A sum of squares for free fermions on a graph of six sites and nine bonds

The c are fermion operators, and n = c†c. There are N particles. Enclose the lowest eigenvalue E₀ of
  (a) H = −4n₄ − 4n₅ − (c†₁c₂ + c†₁c₃ + c†₂c₄ + c†₂c₅ + c†₃c₄ + c†₃c₅ + c†₄c₅ + c†₄c₆ + c†₅c₆ + h.c.); N = 4
  (b) H = n₁ + n₆ − (c†₁c₂ + c†₁c₃ + c†₂c₄ + c†₂c₅ + c†₃c₄ + c†₃c₅ + c†₄c₅ + c†₄c₆ + c†₅c₆ + h.c.); N = 4

Bounds are rounded outwards (lower ones down, upper ones up). Unless stated otherwise, percentages come from the rounded numbers as printed.

(a) The aim is to write the energy as a constant plus squares A†A, whose means cannot be negative. H is unchanged by complex conjugation and the site permutations (2 3) and (4 5). Average the ground state over the group that these generate, and write ≃ between operators that then have equal means. Then H ≃ −8n₄ − 4c†₁c₂ − 8c†₂c₄ − 2c†₄c₅ − 4c†₄c₆. Take
  A₁ = 6c₁ − 5c₂ − 4c₃ + 2c₄ + 2c₅ − c₆
    A₁†A₁ = 36n₁ + 25n₂ + 16n₃ + 4n₄ + 4n₅ + n₆ − (30c†₁c₂ + 24c†₁c₃ − 12c†₁c₄ − 12c†₁c₅ + 6c†₁c₆ − 20c†₂c₃ + 10c†₂c₄ + 10c†₂c₅ − 5c†₂c₆ + 8c†₃c₄ + 8c†₃c₅ − 4c†₃c₆ − 4c†₄c₅ + 2c†₄c₆ + 2c†₅c₆ + h.c.) ≃ 36n₁ + 41n₂ + 8n₄ + n₆ − 108c†₁c₂ + 48c†₁c₄ − 12c†₁c₆ + 40c†₂c₃ − 72c†₂c₄ + 18c†₂c₆ + 8c†₄c₅ − 8c†₄c₆
  A₂ = c₂ + c₃ − 2c₄ − c₅ + 4c₆
    A₂†A₂ = n₂ + n₃ + 4n₄ + n₅ + 16n₆ + (c†₂c₃ − 2c†₂c₄ − c†₂c₅ + 4c†₂c₆ − 2c†₃c₄ − c†₃c₅ + 4c†₃c₆ + 2c†₄c₅ − 8c†₄c₆ − 4c†₅c₆ + h.c.) ≃ 2n₂ + 5n₄ + 16n₆ + 2c†₂c₃ − 12c†₂c₄ + 16c†₂c₆ + 4c†₄c₅ − 24c†₄c₆
  A₃ = 3c†₂ + 3c†₃ + 18c†₄ + 3c†₅ + 4c†₆
    A₃†A₃ = 367 − 9n₂ − 9n₃ − 324n₄ − 9n₅ − 16n₆ − (9c†₂c₃ + 54c†₂c₄ + 9c†₂c₅ + 12c†₂c₆ + 54c†₃c₄ + 9c†₃c₅ + 12c†₃c₆ + 54c†₄c₅ + 72c†₄c₆ + 12c†₅c₆ + h.c.) ≃ 367 − 18n₂ − 333n₄ − 16n₆ − 18c†₂c₃ − 252c†₂c₄ − 48c†₂c₆ − 108c†₄c₅ − 168c†₄c₆
  A₄ = 6c†₁ + 4c†₂ + 3c†₃ + 4c†₄ − c†₆
    A₄†A₄ = 78 − 36n₁ − 16n₂ − 9n₃ − 16n₄ − n₆ − (24c†₁c₂ + 18c†₁c₃ + 24c†₁c₄ − 6c†₁c₆ + 12c†₂c₃ + 16c†₂c₄ − 4c†₂c₆ + 12c†₃c₄ − 3c†₃c₆ − 4c†₄c₆ + h.c.) ≃ 78 − 36n₁ − 25n₂ − 16n₄ − n₆ − 84c†₁c₂ − 48c†₁c₄ + 12c†₁c₆ − 24c†₂c₃ − 56c†₂c₄ + 14c†₂c₆ + 8c†₄c₆
Let W = A₁†A₁ + A₂†A₂ + A₃†A₃ + A₄†A₄, and compare it with the energy term by term:
operator | coefficient in W | in 48H
c†₁c₂ | −108 − 84 = −192 | −192
c†₂c₄ | −72 − 12 − 252 − 56 = −392 | −384
c†₄c₅ | 8 + 4 − 108 = −96 | −96
c†₄c₆ | −8 − 24 − 168 + 8 = −192 | −192
n₄ | 8 + 5 − 333 − 16 = −336 | −384
n₁ | 36 − 36 = 0 | 0
c†₁c₄ | 48 − 48 = 0 | 0
c†₁c₆ | −12 + 12 = 0 | 0
n₂ | 41 + 2 − 18 − 25 = 0 | 0
c†₂c₃ | 40 + 2 − 18 − 24 = 0 | 0
c†₂c₆ | 18 + 16 − 48 + 14 = 0 | 0
n₆ | 1 + 16 − 16 − 1 = 0 | 0
1 | 367 + 78 = 445 | 0
So 48H ≃ W − 445 − 48n₄ + 8c†₂c₄. As ⟨W⟩ ≥ 0 and products of n's have means in [0, 1] and the other terms in [−½, ½], E₀ ≥ (−445 − 48 − 4)/48 = −497/48 ≥ −10.3542.

For an upper bound, fill the orthogonal orbitals (0, −1, 1, 0, 0, 0), (0, 0, 0, 1, −1, 0), (−1, 0, 0, 2, 2, 1) and (3, 2, 2, 1, 1, −1). Then γᵢⱼ = ⟨c†ᵢcⱼ⟩ is the sum of vᵢvⱼ/|v|² over the orbitals v, so γ₁₁ = 11/20, γ₂₂ = γ₃₃ = 7/10, γ₄₄ = γ₅₅ = 19/20, γ₆₆ = γ₄₆ = γ₅₆ = 3/20, γ₁₂ = γ₁₃ = 3/10, γ₂₄ = γ₂₅ = γ₃₄ = γ₃₅ = 1/10, γ₄₅ = −1/20. This gives −4·(3/10) − 8·(1/10) − 2·(−1/20) − 4·(3/20) = −5/2 from the hopping and −8·(19/20) = −38/5 from the site terms. So ⟨H⟩ = −101/10 = −10.1.

Hence −10.3542 ≤ E₀ ≤ −10.1, a gap of 10% of the energy that the trial state gains by hopping (2.5). Numerically (uncertified) E₀ ≈ −10.1394, so the lower bound has 85% of the slack. Of the unrounded lower bound's slack in the ground state, in shares rounded to add up, the squares in turn hold 13%, 9%, under 1%, 6%, and the leftover terms 72%.

(b) Average as before. Then H ≃ n₁ + n₆ − 4c†₁c₂ − 8c†₂c₄ − 2c†₄c₅ − 4c†₄c₆. Take
  A₁ = 3c₁ − 2c₂ − 2c₃ + 2c₄ + 2c₅ − 2c₆
    A₁†A₁ = 9n₁ + 4n₂ + 4n₃ + 4n₄ + 4n₅ + 4n₆ − (6c†₁c₂ + 6c†₁c₃ − 6c†₁c₄ − 6c†₁c₅ + 6c†₁c₆ − 4c†₂c₃ + 4c†₂c₄ + 4c†₂c₅ − 4c†₂c₆ + 4c†₃c₄ + 4c†₃c₅ − 4c†₃c₆ − 4c†₄c₅ + 4c†₄c₆ + 4c†₅c₆ + h.c.) ≃ 9n₁ + 8n₂ + 8n₄ + 4n₆ − 24c†₁c₂ + 24c†₁c₄ − 12c†₁c₆ + 8c†₂c₃ − 32c†₂c₄ + 16c†₂c₆ + 8c†₄c₅ − 16c†₄c₆
  A₂ = 5c†₁ + c†₂ + 7c†₃ − 3c†₆
    A₂†A₂ = 84 − 25n₁ − n₂ − 49n₃ − 9n₆ − (5c†₁c₂ + 35c†₁c₃ − 15c†₁c₆ + 7c†₂c₃ − 3c†₂c₆ − 21c†₃c₆ + h.c.) ≃ 84 − 25n₁ − 50n₂ − 9n₆ − 80c†₁c₂ + 30c†₁c₆ − 14c†₂c₃ + 48c†₂c₆
  A₃ = c†₁ + 6c†₂ + 7c†₄ + 3c†₅ + 3c†₆
    A₃†A₃ = 104 − n₁ − 36n₂ − 49n₄ − 9n₅ − 9n₆ − (6c†₁c₂ + 7c†₁c₄ + 3c†₁c₅ + 3c†₁c₆ + 42c†₂c₄ + 18c†₂c₅ + 18c†₂c₆ + 21c†₄c₅ + 21c†₄c₆ + 9c†₅c₆ + h.c.) ≃ 104 − n₁ − 36n₂ − 58n₄ − 9n₆ − 12c†₁c₂ − 20c†₁c₄ − 6c†₁c₆ − 120c†₂c₄ − 36c†₂c₆ − 42c†₄c₅ − 60c†₄c₆
  (Σn − 4) ≃ −4 + n₁ + 2n₂ + 2n₄ + n₆, whose mean is 0
Let W = 3A₁†A₁ + 2A₂†A₂ + 4A₃†A₃ + 110(Σn − 4):
operator | in W | in 72H
c†₁c₂ | 3·(−24) + 2·(−80) + 4·(−12) = −280 | −288
c†₂c₄ | 3·(−32) + 4·(−120) = −576 | −576
c†₄c₅ | 3·8 + 4·(−42) = −144 | −144
c†₄c₆ | 3·(−16) + 4·(−60) = −288 | −288
n₁ | 3·9 + 2·(−25) + 4·(−1) + 110 = 83 | 72
n₆ | 3·4 + 2·(−9) + 4·(−9) + 110 = 68 | 72
c†₁c₄ | 3·24 + 4·(−20) = −8 | 0
c†₁c₆ | 3·(−12) + 2·30 + 4·(−6) = 0 | 0
n₂ | 3·8 + 2·(−50) + 4·(−36) + 110·2 = 0 | 0
c†₂c₃ | 3·8 + 2·(−14) = −4 | 0
c†₂c₆ | 3·16 + 2·48 + 4·(−36) = 0 | 0
n₄ | 3·8 + 4·(−58) + 110·2 = 12 | 0
1 | 2·84 + 4·104 + 110·(−4) = 144 | 0
So 72H ≃ W − 144 − 11n₁ − 12n₄ + 4n₆ − 8c†₁c₂ + 8c†₁c₄ + 4c†₂c₃. Thus E₀ ≥ (−144 − 11 − 12 − 4 − 4 − 2)/72 = −59/24 ≥ −2.4584.

For an upper bound, fill the orthogonal orbitals (1, 1, 1, −3, 4, 0), (0, −1, 1, 0, 0, 0), (1, 1, 1, 1, 0, 0) and (−1, 0, 0, 1, 1, 1). Then γ₁₁ = 15/28, γ₂₂ = γ₃₃ = 11/14, γ₄₄ = γ₅₅ = 23/28, γ₆₆ = γ₄₆ = γ₅₆ = 1/4, γ₁₂ = γ₁₃ = 2/7, γ₂₄ = γ₂₅ = γ₃₄ = γ₃₅ = 1/7, γ₄₅ = −5/28. This gives −4·(2/7) − 8·(1/7) − 2·(−5/28) − 4·(1/4) = −41/14 from the hopping and 15/28 + 1/4 = 11/14 from the site terms. So ⟨H⟩ = −15/7 ≤ −2.1428.

Hence −2.4584 ≤ E₀ ≤ −2.1428, a gap of 11% of the energy that the trial state gains by hopping (2.929). Numerically E₀ ≈ −2.2158, so the lower bound has 77% of the slack. The squares hold 6%, 3%, 1%, and the leftover terms 90%.